Partition function of an Ising spin glass on an antiprism over a 6-gon

Spins σ = ±1 on sites a to l have H = −ΣJσσ′ over 24 bonds.
J = 1: bc, de, eg, fg, gi, ij, ik
J = −1: ce, ef, fh, jk
J = 2: ab, ac, ak, bd, bl, gh, kl
J = −2: al, cd, df, hi, hj, jl
Bound ln Z at kT = 2.

Bounds are rounded outwards (lower ones down, upper ones up), and the gaps between them come from the printed numbers.

As a trial state, keep only the tree ac, ak, bl, cd, de, df, gh, hi, hj, jl, kl. Correlations multiply along it, with t₁ = tanh(1/2) = 0.4621 and t₂ = tanh(1) = 0.7616, so the other bonds' J⟨σσ⟩ are: ab via kl, 2t₂³; al via k, −2t₂²; bc via lka, t₂⁴; bd via lkac, −2t₂⁵; ce via d, t₁t₂; ef via d, t₁t₂; eg via dcakljh, −t₁t₂⁷; fg via dcakljh, t₂⁸; fh via dcaklj, −t₂⁷; gi via h, −t₂²; ij via h, t₂²; ik via hjl, −t₂⁴; jk via l, t₂². Gibbs–Bogoliubov adds (2t₁t₂ − t₂² + 2t₂³ − 2t₂⁵ − t₂⁷ − t₁t₂⁷ + t₂⁸)/T to 12 ln 2 + 10 ln cosh(1) + ln cosh(1/2), so ln Z ≥ 12.971. Retuning the tree's correlations gives 13.260, with de moving most, to 0.86.

If a random tree contains each bond with probability ρ, then H is the mean of tree models with couplings J/ρ, and convexity bounds ln Z from above. With the three trees
ac, al, bc, bd, de, eg, fh, gi, hi, hj, kl
ak, al, bd, bl, cd, ce, df, fg, gh, ij, ik
ab, ac, bl, cd, df, ef, gh, hi, hj, jk, jl
equally likely, ln Z ≤ 12 ln 2 + (4/3) ln cosh(3) + (29/3) ln cosh(3/2) ≤ 19.667. Weighting all spanning trees by Π|J| makes ρ = |J| times the effective resistance: it runs from about 0.29 on bc to about 0.61 on df. The unrounded values give 19.643.

Any n sites can hold Σρ ≤ n − 1, and within that limit the best ρ evens out |J|/ρ. Taking the densest part each time, and then contracting it, gives the bonds among a, b, c, d, k, l, with Σ|J| = 17 for five tree bonds; then the rest, with Σ|J| = 20 for six tree bonds. So ln Z ≤ 12 ln 2 + 5 ln cosh(17/10) + 6 ln cosh(5/3) ≤ 19.568, whatever the signs.

Splitting Z by the relative signs of some spins merges them into one, which feels the sum of their fields. Each line bounds one branch's ln Z with its own best ρ, after any constant ΣJσσ′/T among the merged spins.
a = l: field 4b + 2c − 2j + 4k; −1 + 11 ln 2 + 2 ln cosh(2) + 2 ln cosh(7/4) + 6 ln cosh(5/3) ≤ 17.500
a = −l: field 2c + 2j; 1 + 11 ln 2 + 9 ln cosh(25/18) + ln cosh(1) ≤ 15.863
a = l = d: field 6b + e − 2f − 2j + 4k; −1 + 10 ln 2 + ln cosh(3) + ln cosh(2) + 5 ln cosh(8/5) + ln cosh(3/2) + ln cosh(1) ≤ 15.5891
a = l = −d: field 2b + 4c − e + 2f − 2j + 4k; −1 + 10 ln 2 + 2 ln cosh(2) + 6 ln cosh(5/3) + ln cosh(3/2) ≤ 15.4884
a = −l = d: field 2b + e − 2f + 2j; 1 + 10 ln 2 + 6 ln cosh(17/12) + 3 ln cosh(1) ≤ 13.9169
a = −l = −d: field −2b + 4c − e + 2f + 2j; 1 + 10 ln 2 + ln cosh(2) + 7 ln cosh(3/2) + ln cosh(1) ≤ 15.6784
a = l = d = c: field 7b − 2f − 2j + 4k; −1 + 9 ln 2 + ln cosh(7/2) + ln cosh(2) + 5 ln cosh(8/5) + ln cosh(1) ≤ 14.539
a = l = d = −c: field 5b + 2e − 2f − 2j + 4k; −1 + 9 ln 2 + ln cosh(5/2) + ln cosh(2) + 6 ln cosh(5/3) ≤ 14.429
a = l = −d = c: field 3b − 2e + 2f − 2j + 4k; 1 + 9 ln 2 + ln cosh(2) + 6 ln cosh(5/3) + ln cosh(3/2) ≤ 15.471
a = l = −d = −c: field b + 2f − 2j + 4k; −3 + 9 ln 2 + ln cosh(2) + 5 ln cosh(8/5) + ln cosh(1) + ln cosh(1/2) ≤ 9.852
a = −l = d = c: field 3b − 2f + 2j; 1 + 9 ln 2 + ln cosh(3/2) + 5 ln cosh(7/5) + 2 ln cosh(1) ≤ 12.791
a = −l = d = −c: field b + 2e − 2f + 2j; 1 + 9 ln 2 + 6 ln cosh(3/2) + ln cosh(1) + ln cosh(1/2) ≤ 12.925
a = −l = −d = c: field −b − 2e + 2f + 2j; 3 + 9 ln 2 + 6 ln cosh(3/2) + ln cosh(1) + ln cosh(1/2) ≤ 14.925
a = −l = −d = −c: field −3b + 2f + 2j; −1 + 9 ln 2 + ln cosh(3/2) + 5 ln cosh(7/5) + 2 ln cosh(1) ≤ 10.791
The table sums Z over these branches and those of further splits, giving each its own retuned tree for the lower bound. The spins are picked greedily for the upper bound, in an untimed search. Gaps are relative to ln Z − 12 ln 2, which by enumeration is 5.597.
spins merged | ln Z ≥ | ln Z ≤ | gap | time
al | 13.574 | 17.678 | 73% | 0.1 s
ald | 13.719 | 16.748 | 54% | 0.2 s
aldc | 13.765 | 16.382 | 47% | 0.4 s
aldch | 13.816 | 16.068 | 40% | 0.6 s
aldchg | 13.875 | 14.587 | 13% | 0.9 s
aldchgk | 13.897 | 14.062 | 2.9% | 1 s
aldchgki | 13.904 | 13.987 | 1.5% | 2 s

Of twelve rings of 3 bonds, abl, akl, bcd, efg, fgh, ghi and ijk are frustrated; of twelve rings of 4 bonds, abdc, acbl, akjl, bced, degf, ghji, hikj and ijlk are frustrated. Enumeration gives the levels −21 (×10), −19 (×28), −17 (×18), −15 (×58), … and ln Z = 13.915. Bethe's choice ρ = 1 gives 15.278, which the bounds already show to be too high. At other temperatures, without branching, ln Z is bounded as follows.
T | tree ≥ | exact | reweighted ≤
8 | 8.64 | 8.78 | 9.27
4 | 9.65 | 10.01 | 11.83
1 | 22.77 | 23.66 | 37.71
1/2 | 43.42 | 44.35 | 74.70